Four estimates tested against bounds for hard-core bosons on a graph of six sites and seven bonds

The bonds ⟨ij⟩ are 1–2, 1–3, 2–3, 3–4, 3–5, 4–5, 5–6. N bosons, at most one to a site, have H = Σ [V nᵢnⱼ − t(bᵢ†bⱼ + bⱼ†bᵢ)]. On which side of the lowest eigenvalue E₀ do the usual estimates from three moments of a state φ fall?
  (a) N = 2; t = 2; V = 1; φ is built from a configuration of lowest energy
  (b) N = 2; t = 1; V = 3; φ is built from a configuration of lowest energy

Bounds are rounded outwards (lower ones down, upper ones up), while estimates and Ritz values are rounded to the nearest. Percentages come from the rounded numbers as printed.

(a) No off-diagonal element is positive, so by Perron–Frobenius some ground state is nonnegative and has every symmetry. Up to the site permutation (1 2), the amplitudes (with their weights) are ψ₁ on 110000 (1), ψ₂ on 101000 (2), ψ₃ on 100100 (2), ψ₄ on 100010 (2), ψ₅ on 100001 (2), ψ₆ on 001100 (1), ψ₇ on 001010 (1), ψ₈ on 001001 (1), ψ₉ on 000110 (1), ψ₁₀ on 000101 (1), ψ₁₁ on 000011 (1). The weight w counts the configurations that share an amplitude. H is symmetric for the squared norm Σ wψ², and ⟨H⟩ = Σ wψ(Hψ)/Σ wψ². On the amplitudes, H acts as
  (Hψ)₁ = ψ₁ − 4ψ₂
  (Hψ)₂ = −2ψ₁ − ψ₂ − 2ψ₃ − 2ψ₄
  (Hψ)₃ = −2ψ₂ − 2ψ₃ − 2ψ₄ − 2ψ₆
  (Hψ)₄ = −2ψ₂ − 2ψ₃ − 2ψ₄ − 2ψ₅ − 2ψ₇
  (Hψ)₅ = −2ψ₄ − 2ψ₅ − 2ψ₈
  (Hψ)₆ = −4ψ₃ + ψ₆ − 2ψ₇ − 2ψ₉
  (Hψ)₇ = −4ψ₄ − 2ψ₆ + ψ₇ − 2ψ₈ − 2ψ₉
  (Hψ)₈ = −4ψ₅ − 2ψ₇ − 2ψ₁₀ − 2ψ₁₁
  (Hψ)₉ = −2ψ₆ − 2ψ₇ + ψ₉ − 2ψ₁₀
  (Hψ)₁₀ = −2ψ₈ − 2ψ₉ − 2ψ₁₁
  (Hψ)₁₁ = −2ψ₈ − 2ψ₁₀ + ψ₁₁

φ = (0, 0, 1, 0, 0, 0, 0, 0, 0, 0, 0) has Hφ = (0, −2, −2, −2, 0, −4, 0, 0, 0, 0, 0) and H²φ = (8, 10, 20, 12, 4, 4, 16, 0, 8, 0, 0). Its means of H, H² and H³ are −4/2, 40/2, −184/2, so its energy is η = −2, with variance σ² = 16 and third central moment κ = 12. In the span of φ and Hφ, the Ritz values are η + y ± √(y² + σ²) with y = κ/(2σ²), here −13/8 ± √(9/64 + 16) ≈ −5.643, 2.393, and φ's squared overlap with the lower state is p = [1 + y/√(y² + σ²)]/2 ≈ 0.547.

For any positive ψ, the lowest level is a weighted average of the entry-by-entry ratios Hψ/ψ, as the overlap of ψ with that nonnegative ground state shows. So the least ratio is a lower bound (Barta), while ⟨H⟩ is an upper bound. ψ = (11, 24, 31, 39, 23, 26, 34, 27, 17, 14, 10) gives Hψ = (−85, −186, −240, −302, −178, −200, −262, −208, −131, −108, −72), with ratios of about −7.73, −7.75, −7.74, −7.74, −7.74, −7.69, −7.71, −7.70, −7.71, −7.71, −7.2. The least gives E₀ ≥ −31/4 = −7.75, and ⟨H⟩ = (−935 − 8928 − 14880 − 23556 − 8188 − 5200 − 8908 − 5616 − 2227 − 1512 − 720)/(121 + 1152 + 1922 + 3042 + 1058 + 676 + 1156 + 729 + 289 + 196 + 100) ≤ −7.7262.

Hence −7.75 ≤ E₀ ≤ −7.7262, a gap of 0.31% of the trial energy's depth below the best unsymmetrized configuration (at 0). Numerically (uncertified) E₀ ≈ −7.7268, so the lower bound has 97% of the slack.

Set against that enclosure, the estimates from φ (with the Ritz values and p unrounded) are
  Weinstein, η − σ: −6.000, above E₀
  Temple, η − σ²/(β − η) with the upper Ritz value for β: −5.643, above E₀
  Davidson, which multiplies the lower Ritz value's gain on η by 2 − p: −7.294, above E₀
  connected moments, η − σ⁴/κ: −23.333, below E₀
Temple's formula has returned the lower Ritz value, an upper bound: it needs a β that is at most the second level. Weinstein's interval η ± σ always holds some level, but here not the lowest.

(b) Now
  (Hψ)₁ = 3ψ₁ − 2ψ₂
  (Hψ)₂ = −ψ₁ + 2ψ₂ − ψ₃ − ψ₄
  (Hψ)₃ = −ψ₂ − ψ₃ − ψ₄ − ψ₆
  (Hψ)₄ = −ψ₂ − ψ₃ − ψ₄ − ψ₅ − ψ₇
  (Hψ)₅ = −ψ₄ − ψ₅ − ψ₈
  (Hψ)₆ = −2ψ₃ + 3ψ₆ − ψ₇ − ψ₉
  (Hψ)₇ = −2ψ₄ − ψ₆ + 3ψ₇ − ψ₈ − ψ₉
  (Hψ)₈ = −2ψ₅ − ψ₇ − ψ₁₀ − ψ₁₁
  (Hψ)₉ = −ψ₆ − ψ₇ + 3ψ₉ − ψ₁₀
  (Hψ)₁₀ = −ψ₈ − ψ₉ − ψ₁₁
  (Hψ)₁₁ = −ψ₈ − ψ₁₀ + 3ψ₁₁

φ = (0, 0, 1, 0, 0, 0, 0, 0, 0, 0, 0) has Hφ = (0, −1, −1, −1, 0, −2, 0, 0, 0, 0, 0) and H²φ = (2, 0, 5, 3, 1, −4, 4, 0, 2, 0, 0). Its means of H, H² and H³ are −2/2, 10/2, −8/2, so η = −1, with σ² = 4 and κ = 9. The Ritz values are 1/8 ± √(81/64 + 4) ≈ −2.170, 2.420, and p ≈ 0.745.

ψ = (7, 20, 42, 58, 44, 20, 31, 45, 12, 21, 11) gives Hψ = (−19, −67, −140, −195, −147, −67, −100, −151, −36, −68, −33), with ratios of about −2.71, −3.35, −3.33, −3.36, −3.34, −3.35, −3.23, −3.36, −3, −3.24, −3. The least gives E₀ ≥ −195/58 ≥ −3.3621, and ⟨H⟩ = (−133 − 2680 − 11760 − 22620 − 12936 − 1340 − 3100 − 6795 − 432 − 1428 − 363)/(49 + 800 + 3528 + 6728 + 3872 + 400 + 961 + 2025 + 144 + 441 + 121) ≤ −3.3345.

Hence −3.3621 ≤ E₀ ≤ −3.3345, a gap of 0.83% of the trial energy's depth below the best unsymmetrized configuration (at 0). Numerically E₀ ≈ −3.3354, so the lower bound has 97% of the slack.

Set against that enclosure, the estimates from φ (with the Ritz values and p unrounded) are
  Weinstein: −3.000, above E₀
  Temple: −2.170, above E₀
  Davidson: −2.468, above E₀
  connected moments: −2.778, above E₀